The one-dimensional soft-Coulomb model of O⁴⁺

Four electrons on a continuous line repel by w(r) = 1/√(r² + 2.25), in atomic units. A nucleus of charge 8 attracts each with v(x) = −8/√(x² + 2.25). E is the lowest singlet, and E′ the lowest triplet.

Bounds, including those on v, orbital energies and Onsager's cost, are rounded outwards (lower ones down, upper ones up). Gaps and the percentage recovered come from the printed numbers.

Cutting the line at ±9 with Neumann conditions can only lower E, and v ≥ −0.877 outside. With one, two, three or four electrons out there, their repulsion dropped and the rest bounded as below, the energy is at least −11.306 − 0.877 = −12.183, −8.750 − 2 × 0.877 = −10.504, −4.668 − 3 × 0.877 = −7.299 or −4 × 0.877 = −3.508. So a lower bound for |x| < 9 holds on the whole line, up to −12.183.

At the nucleus, v(0) = −16/3. Inside the cuts, orbitals 1 to 6 have energies of at least −4.668, −3.530, −2.721, −2.138, −1.713, −1.397. Dropping w gives E ≥ −2 × 4.668 − 2 × 3.530 = −16.396.

Onsager: w is positive definite, so the four electrons with countercharge 3.3 at 0 have energy ≥ 0, self-terms included. In place of their repulsion, v becomes −4.7/√(x² + 2.25), at a cost of ½(4 + 3.3²)w(0) ≤ 4.964. The new levels inside the cuts give E ≥ −2 × 2.643 − 2 × 1.842 − 4.964 = −13.934, recovering 82% of w's effect (about 3.01).

A preliminary trial state gives E ≤ −13.39. Bazley's inequality w ≥ P[P(w + c)⁻¹P]⁻¹P − c holds for any projection P and shift c > 0. If P keeps the orbital products with energy under the cutoff −13.39 + 6c, all others stay at or above −13.39, and a finite matrix gives the bound. Projected singly, the pairs in the orbitals (1,1,2,2), even or odd under exchange, would trade means for harmonic means:
pair | number | ⟨w⟩ | 1/⟨1/(w + 0.1)⟩ − 0.1
(1,1) even | 1 | 0.588 | 0.577
(1,2) odd | 3 | 0.520 − 0.049 ≈ 0.471 | 0.454
(1,2) even | 1 | 0.520 + 0.049 ≈ 0.569 | 0.553
(2,2) even | 1 | 0.492 | 0.456
First order is about −16.396 + 0.588 + 3 × 0.471 + 0.569 + 0.492 ≈ −13.334. The cutoff −12.79 keeps 29 singlets and gives −13.396. The best trial state's main configurations in the first eight orbitals have these uncertified weights.
orbitals | energy | in that matrix's lowest state | in the best trial state
(1,1,2,2) | −2 × 4.668 − 2 × 3.530 = −16.396 | 0.9588 | 0.9575
(1,1,2,4) | −2 × 4.668 − 3.530 − 2.138 = −15.004 | 0.0288 | 0.0296
(1,2,2,3) | −4.668 − 2 × 3.530 − 2.721 = −14.449 | 0.0086 | 0.0090
(1,1,3,3) | −2 × 4.668 − 2 × 2.721 = −14.778 | 0.0031 | 0.0031
(1,1,2,6) | −2 × 4.668 − 3.530 − 1.397 = −14.263 | 0.0004 | 0.0004
all others | – | 0.0003 | 0.0004

Rayleigh–Ritz with walls at ±9 gives upper bounds, and gaps are relative to w's effect, 3.01.
c | cutoff | Neumann states | lower | upper | gap | time
0.1 | −12.79 | 29 | −13.3960 | −13.3900 | 0.20% | 0.15 s
0.3 | −11.59 | 81 | −13.3921 | −13.3902 | 0.063% | 0.22 s
0.7 | −9.19 | 394 | −13.39061 | −13.39038 | 0.0076% | 0.48 s
1 | −7.39 | 1007 | −13.390472 | −13.390409 | 0.0021% | 1.6 s
At the fixed cutoff −9.19, c = 0.035 gives −13.39098, c = 0.35 gives −13.39071, c = 0.7 gives −13.39061 and c = 0.77 gives only the omitted states' −9.19 − 6 × 0.77 = −13.81. Altogether −13.390472 ≤ E ≤ −13.390409.

The same method encloses the other state.
state | bound without w (inside the cuts) | main orbitals and weight | lower | upper | minus E
lowest triplet | −15.587 | (1,1,2,3), 93% | −12.82500 | −12.82476 | [0.565409, 0.565712]

Heavier nuclei give:
nuclear charge | E | E′ − E
9 | [−15.64669, −15.64660] | [0.65801, 0.65838]
10 | [−17.92899, −17.92889] | [0.74549, 0.74592]
12 | [−22.55530, −22.55519] | [0.90834, 0.90859]